Sum-rule bounds on the polarizability of HSiC⁻

HSiC⁻ is linear, in the order H–Si–C along z. It has Si–H = 1.52 Å and Si–C = 1.69 Å. Ĥ is the Coulomb Hamiltonian of 8 electrons (14 more are frozen) in 8 orbitals: 6σ² 7σ² 2π⁴ of Hartree–Fock (RHF) in aug-cc-pVDZ, and the 4 virtual combinations spanning their coupled response to an electric field along x. Its rounded integrals define a finite-basis problem, not the continuum one. Energies are in Eh, with totals counted from E(RHF) = −327.176 Eh. The Fock levels are 6σ −0.412 (46% on H), 7σ −0.166 (74% on C), 2π −0.085 (55% on Si), v₁ 0.220, v₂ 0.289, v₃ 0.406 and v₄ 0.516. Percentages are uncertified weights of orbitals on atoms and, below, of vectors in excitations i → a of the RHF determinant (only the largest are listed).

ψ is the lowest of 480 ¹A₁ states (in C₂v). An excited state n, at ω above it, has strength s = |⟨n|X|ψ⟩|², where X sums the electrons' coordinates. Bound α_xx = 2Σs/ω in atomic units, from the sums m_k = Σsωᵏ, which are expectation values in ψ, and a sharp floor under ω. Bounds are rounded outwards. Widths are taken from the printed bounds; other table entries, intermediate steps and diagnostics use unrounded values.

X takes ψ into 444 excited ¹B₁ states, as 49% 2π → v₁, 25% 2π → v₃ and 11% 6σ → v₂. The lowest (94% 2π → v₁) has ω ≥ Δ = 0.142. Both ψ and Δ come from an untimed diagonalization, and are then verified. The sums are m₀ = 8.85252, m₁ = 2.60654, m₂ = 0.962578 and m₃ = 0.421353. Putting every ω at Δ gives Unsöld's α_xx ≤ 2m₀/Δ = 17.705/0.142 ≈ 125. The mean is a₁ = m₁/m₀ = 0.29444, so by convexity α_xx ≥ 17.705/0.29444 ≈ 60.1. With the variance b₁² = m₂/m₀ − a₁² ≈ 0.022040, the worst case is a 2×2 matrix with elements a₁, b₁ and a* that has one level at Δ. That needs a* = 0.142 + 0.022040/(0.29444 − 0.142) ≈ 0.2866, so α_xx ≤ 17.705/(0.29444 − 0.022040/0.2866) ≈ 81.4. From m₃ the true element is a₂ ≈ 0.4125, and 17.705/(0.29444 − 0.022040/0.4125) ≈ 73.4 is a lower bound again. In general the sums through m_2k fix k Lanczos steps, and α_xx = 2m₀/(a₁ − b₁²/(a₂ − b₂²/…)). As the derivatives of 1/ω alternate in sign, this is too low when cut off after a_k (Gauss), and too high when closed by the a* that puts a pole at Δ (Radau):
k | a_k | b_k | a* | α_xx ≥ | ≤ | width/middle
1 | 0.2944 | 0.1485 | 0.2866 | 60.1 | 81.4 | 30%
2 | 0.4125 | 0.2059 | 0.4788 | 73.4 | 78.3 | 6.5%
3 | 0.8017 | 0.4211 | 0.6911 | 75.9 | 77.5 | 2.1%
4 | 0.9289 | 0.4305 | 0.9212 | 76.91 | 77.34 | 0.56%
5 | 1.342 | 0.5773 | 0.9332 | 77.16 | 77.30 | 0.18%
6 | 1.611 | 0.7774 | 1.033 | 77.227 | 77.278 | 0.066%
7 | 1.785 | 0.7595 | 0.9088 | 77.248 | 77.269 | 0.027%

The 7 steps take 2 ms. At k = 2, Gauss puts the rounded strengths 6.062 at 0.194 and 2.791 at 0.513, and Radau 3.615 at 0.142, 4.639 at 0.364 and 0.598 at 0.680. The uncertified spectrum's main lines are 3.19 at 0.143 (94% 2π → v₁), 0.551 at 0.218 (88% 7σ → v₂) and 2.68 at 0.304 (84% 2π → v₃). Radau's pole at Δ gives 65% of its bound, and the real level 58% of α_xx. The upper side has 20% of the unrounded slack. The oscillator strengths sum to 2m₁ = 5.21, against 8 active electrons.

For comparison, coupled Hartree–Fock with all electrons and all of aug-cc-pVDZ gives α_xx = 82.6 (uncertified). At a frequency ν < 0.142, 2/ω becomes 1/(ω − ν) + 1/(ω + ν). At k = 7, the ν² coefficient of α_xx lies in [2520, 2534], and α_xx(ν) in:
ν | k = 1 | k = 2 | k = 7
0.043 | [61.4, 87.8] | [76.7, 83.8] | [82.321, 82.376]
0.085 | [65.5, 116.1] | [88.6, 108.2] | [104.20, 104.63]
0.13 | [74.6, 397.7] | [125, 346] | [282, 313]

Changing Si–C from 1.69 Å, with new orbitals:
Si–C | Δ | m₀ | a₁ | b₁ | α_xx at k = 1 | at k = 7
1.50 Å | 0.160 | 8.771 | 0.3121 | 0.136 | [56.2, 71.2] | [68.506, 68.517]
2.00 Å | 0.124 | 8.144 | 0.2684 | 0.143 | [60.6, 85.0] | [80.117, 80.152]

So α_xx rises at each step from 1.50 Å to 2.00 Å.